Two qubits with ZZ coupling, and two modes with transverse and longitudinal coupling

With Pauli matrices X, Y, Z and untruncated oscillators a and b, in units of a's quantum,
H = 0.5(Z₁ + Z₂) + 0.25Z₁Z₂ + a†a + b†b + 0.3X₂(a + a†) + (0.4Z₁ + 0.2Z₂)(b + b†).
Bound the ground energy E from below, by sums of squares and by constraints on the ground state's moments.

Bounds are rounded outwards (lower ones down, upper ones up). Gaps and percentages come from the printed numbers, unless stated otherwise.

H is real and commutes with Z₁ and Z₂(−1)^(a†a). A Ritz state with up to 8 quanta gives E ≤ −1.15788026, which is S ≈ 0.408 below the uncoupled level at −0.750. Dropping the squares A†A with A = 0.3X₂ + a and A†A with A = 0.4Z₁ + 0.2Z₂ + b leaves −0.29 + 0.5(Z₁ + Z₂) + 0.09Z₁Z₂, so E ≥ −1.2000, a gap of 0.10 S.

Any other squares A†A may be dropped too, if what remains acts on the qubits alone. Letting A combine a, a†, b, b† and qubit operators of the same symmetry gives −1.1619, closing 90% of that gap. Further terms in A, the best pair first, with the runners-up in brackets:
iY₂b and iY₂b†: −1.1596, 96% closed (in their place, the pair with iZ₁Y₂b would reach about −1.1596 and that with iY₂a −1.1596).
Z₂a and Z₂a†: −1.15826, 99% closed (in their place, the pair with Z₁Z₂a would reach about −1.15826 and that with X₂b −1.15902).
X₂b and X₂b†: −1.157921, 99.9% closed (in their place, the pair with Z₁X₂b would reach about −1.157921 and that with Z₁b −1.158257).

Pruned and rounded, such a certificate is H = R + Σ Qᵢⱼvᵢ†vⱼ, with Q positive semidefinite and given by its lower triangle:
v = (X₂, iZ₁Y₂, a, a†, iY₂b, iY₂b†),
Q = [0.284; 0.125, 0.355; 0.233, 0.048, 0.979; 0.067, 0.048, 0, 0.021; −0.191, 0.403, −0.001, −0.031, 0.997; −0.009, −0.003, −0.031, −0.001, 0, 0.002].
v = (b),
Q = [0.001].
Expanding reproduces H's terms with oscillators, here up to adjoints:
X₂a: 0.233 + 0.067 = 0.3
Z₁b: 0.403 − 0.003 = 0.4
Z₂b: 0.191 + 0.009 = 0.2
a†a: 0.979 + 0.021 = 1
b†b: 0.997 + 0.002 + 0.001 = 1
iZ₁Y₂a: −0.048 + 0.048 = 0
iY₂ab: 0.031 − 0.031 = 0
iY₂b†a: 0.001 − 0.001 = 0
What remains is R = −0.662 + 0.5(Z₁ + Z₂) + 0.5Z₁Z₂, whose lowest eigenvalue gives E ≥ −1.162. This short version closes 90% of the first gap.

Allowing every A that is linear in the oscillators is the same as minimizing ⟨H⟩ over moments of degree 2 with all ⟨A†A⟩ ≥ 0, and gives −1.157921. An eigenstate also has ⟨[H, O]⟩ = 0, which that optimum violates. Of the most violated cases, these four gain most, with shares from unrounded bounds:
[H, X₂a] = −0.3 − X₂a + iY₂a + 0.5iZ₁Y₂a + 0.4i(Y₂ab + Y₂b†a) has the mean 3.5e-4. Imposed alone, it closes under 1% of what is left.
[H, Z₁X₂a] = −0.3Z₁ + 0.5iY₂a − Z₁X₂a + iZ₁Y₂a + 0.4i(Z₁Y₂ab + Z₁Y₂b†a) has the mean −3.5e-4. Imposed alone, it closes under 1% of what is left.
[H, Z₂b] = −0.2 − 0.4Z₁Z₂ − Z₂b − 0.6i(Y₂ab + Y₂a†b) has the mean 2.6e-4. Imposed alone, it closes under 1% of what is left.
[H, Z₁Z₂b] = −0.2Z₁ − 0.4Z₂ − Z₁Z₂b − 0.6i(Z₁Y₂ab + Z₁Y₂a†b) has the mean −2.6e-4. Imposed alone, it closes under 1% of what is left.
A ground state has ⟨O†[H, O]⟩ ≥ 0 as well, since O cannot lower its energy. The cases that limit the fourth moments are
O = a²: ⟨0.6X₂a†²a + 2a†²a²⟩ ≤ 0.
O = ab: ⟨0.4Z₁a†b†a + 0.2Z₂a†b†a + 0.3X₂a†b†b + 2a†b†ab⟩ ≤ 0.
O = b²: ⟨0.8Z₁b†²b + 0.4Z₂b†²b + 2b†²b²⟩ ≤ 0.

In the table O runs over the products whose commutator fits the degree, and ⟨Oᵢ†[H, Oⱼ]⟩ is a positive matrix. A row keeps the bound from a subset of its constraints if that came out higher.
constraints | moments | lower bound | gap/S | time
degree 2: squares | 35 | −1.157921 | 1.0e-4 | 10 ms
and [H, O] | 35 | −1.157914 | 8.3e-5 | 10 ms
and O†[H, O] | 35 | −1.157914 | 8.3e-5 | 30 ms
degree 4: squares alone | 151 | −1.157921 | 1.0e-4 | 80 ms
and O†[H, O] for O = a², ab, b² | 151 | −1.15788048 | 5.4e-7 | 70 ms
and [H, O] | 151 | −1.15788042 | 3.9e-7 | 80 ms
and O†[H, O] | 151 | −1.15788030* | 9.8e-8 | 0.1 s
*Proved, but the solver was too inaccurate to tell whether these constraints give more.
Squares of degree 4 alone gain nothing, as their quartic terms cannot cancel. The solver's residuals are bounded with the ground state's ‖aᵏψ‖ ≤ 0.3ᵏ and ‖bᵏψ‖ ≤ 0.6ᵏ, which follow from taking those powers for O. Maximizing ⟨H⟩ under the last row's constraints gives E ≤ −1.1578802 with no trial state.

With ⟨H⟩ held below the Ritz bound, the sixth row encloses these moments of the equal mixture of ground states:
moment | first row's optimum (uncertified) | proved
⟨Z₁⟩ | −1.000 | [−1.0000, −0.9999]
⟨Z₂⟩ | −0.949 | [−0.9494, −0.9493]
⟨Z₁Z₂⟩ | 0.949 | [0.9493, 0.9494]
⟨X₂a⟩ | −0.164 | [−0.1635, −0.1634]
⟨Z₁b⟩ | −0.590 | [−0.5899, −0.5898]
⟨Z₂b⟩ | −0.567 | [−0.5668, −0.5667]
⟨a²⟩ | 0.049 | [0.0490, 0.0491]
⟨a†a⟩ | 0.028 | [0.0276, 0.0277]
⟨b†b⟩ | 0.348 | [0.3484, 0.3485]